Ground-state phase diagram of the hard-core lattice gas on the square lattice

The infinite square lattice consists of the integer points (x, y), with metric R² = x² + y². Each site has an occupation n = 0 or 1, and H = Σ V nᵢnⱼ − Σ μ nᵢ, counting each pair once, with couplings labelled by symmetry class. No two particles may form a pair of class 1 or 2.

class | R² | example | pairs per site
1 | 1 | (0,0) to (1,0) | 2
2 | 2 | (0,0) to (1,1) | 2
3 | 4 | (0,0) to (2,0) | 2
5 | 8 | (0,0) to (2,2) | 2

Bound the ground-state energy per site, E₀, for all real V₃, V₅ and μ.

With spatial averages θ = ⟨n⟩ and P = ⟨nᵢnⱼ⟩, the energy per site is E = −μθ + 2V₃P₃ + 2V₅P₅. An inequality that holds in every state of a small cluster can be averaged over all the cluster's symmetry images. That makes it a linear constraint on these moments in any configuration, periodic or not. Below, a, b, c, … are the values on a cluster's sites, in order, and brackets give the classes of their pairs.

On the pair a (0,0), b (2,2) [in class 5], L₁ = ⟨a(1−b)⟩ = θ − P₅ ≥ 0.
On the right triangle a (0,0), b (2,0), c (0,2) [ab, ac in class 3; bc in 5], the integer N = b+c−a has ⟨N⟩ = θ and ⟨N²⟩ = 3θ − 4P₃ + 2P₅, so N(N−1) ≥ 0 gives L₂ = θ − 2P₃ + P₅ ≥ 0.
On a (0,0), b (1,0), c (2,0), d (0,1), e (1,1), f (2,1), g (0,2), add these lines, whose means follow the arrows:
  g − (a + b + c + d + e + f) → −5θ
  ac + df → 2P₃
  −cg → −P₅
  af + cd − (bg + fg) → 0, in a further class 4, with R² = 5
Over 18 allowed states the least sum is −1, so L₃ = 1 − 5θ + 2P₃ − P₅ ≥ 0.
On a (0,0), b (1,0), c (2,0), d (0,1), e (1,1), f (2,1), g (0,2), k (1,2), add:
  c + g − 2(a + b + d + e + f + k) → −10θ
  2(bk + df) + ac + ag → 6P₃
  −4cg → −4P₅
  2(af + ak) − (bg + cd + ck + fg) → 0, in class 4
Over 23 allowed states the least sum is −2, so L₄ = 1 − 5θ + 3P₃ − 2P₅ ≥ 0.
On a (1,−1), b (0,0), c (1,0), d (2,0), e (−1,1), f (0,1), g (1,1), k (2,1), l (0,2), m (1,2), o (2,2), add:
  2b − 2(c + f + g + k + m) → −8θ
  2(cm + fk) + ag + do + eg + lo → 8P₃
  −2(ae + dl) − 4bo → −8P₅
  2(ak + em) − 2(bk + bm) → 0, in class 4
Over 62 allowed states the least sum is −2, so L₅ = 1 − 4θ + 4P₃ − 4P₅ ≥ 0.

These, with the obvious P₃ ≥ 0 and P₅ ≥ 0, enclose a polytope with 6 vertices. As E is linear, its least value at a vertex bounds E₀ from below.

vertex | k with Lₖ = 0 | θ | P₃ | P₅ | E
I | 1, 2 | 0 | 0 | 0 | 0
II | 1, 2, 3, 4, 5 | 1/4 | 1/4 | 1/4 | (2V₃ + 2V₅ − μ)/4
III | 2, 3 | 1/4 | 1/8 | 0 | (V₃ − μ)/4
IV | 3, 4 | 1/5 | 0 | 0 | −μ/5
V | 4, 5 | 1/6 | 0 | 1/12 | (V₅ − μ)/6
VI | 1, 5 | 1/8 | 0 | 1/8 | (2V₅ − μ)/8

Periodic structures realize these:
I: the empty lattice.
II: particles only at (0,0), with periods (2,0), (0,2) (4-site 2×2 cell).
III: particles only where 2x + y ≡ 0 mod 4 (4-site cell).
IV: particles only where 2x − y ≡ 0 mod 5 (5-site √5×√5 cell).
V: particles only where 2x − y ≡ 0 mod 6 (6-site cell).
VI: particles only at (0,0), with periods (2,2), (2,−2) (8-site 2√2×2√2 cell).

As all 6 are realized, the bound is always exact. A realized vertex is a ground state wherever no adjacent vertex (in brackets) is lower:
I: 2V₃ + 2V₅ ≥ μ (II), V₃ ≥ μ (III), μ ≤ 0 (IV), 2V₅ ≥ μ (VI).
II: μ ≥ 2V₃ + 2V₅ (I), V₃ + 2V₅ ≤ 0 (III), μ ≥ 10V₃ + 10V₅ (IV), μ ≥ 6V₃ + 4V₅ (V), μ ≥ 4V₃ + 2V₅ (VI).
III: μ ≥ V₃ (I), V₃ + 2V₅ ≥ 0 (II), μ ≥ 5V₃ (IV).
IV: μ ≥ 0 (I), 10V₃ + 10V₅ ≥ μ (II), 5V₃ ≥ μ (III), 5V₅ + μ ≥ 0 (V).
V: 6V₃ + 4V₅ ≥ μ (II), 5V₅ + μ ≤ 0 (IV), 2V₅ + μ ≥ 0 (VI).
VI: μ ≥ 2V₅ (I), 4V₃ + 2V₅ ≥ μ (II), 2V₅ + μ ≤ 0 (V).

The last table starts from the box in which each moment has its own range, and admits the Lₖ by cluster size. It counts the region's vertices and those that a structure realizes. The searches whose results were kept took 0.2 s, with candidate clusters and inequalities already listed.

inequalities | vertices | realized | relative volume
none | 8 | 1 | 461
up to 2 sites | 6 | 1 | 230
up to 3 sites | 5 | 1 | 115
up to 7 sites | 5 | 4 | 1.12
up to 8 sites | 5 | 4 | 1.03
up to 11 sites | 6 | 6 | 1.00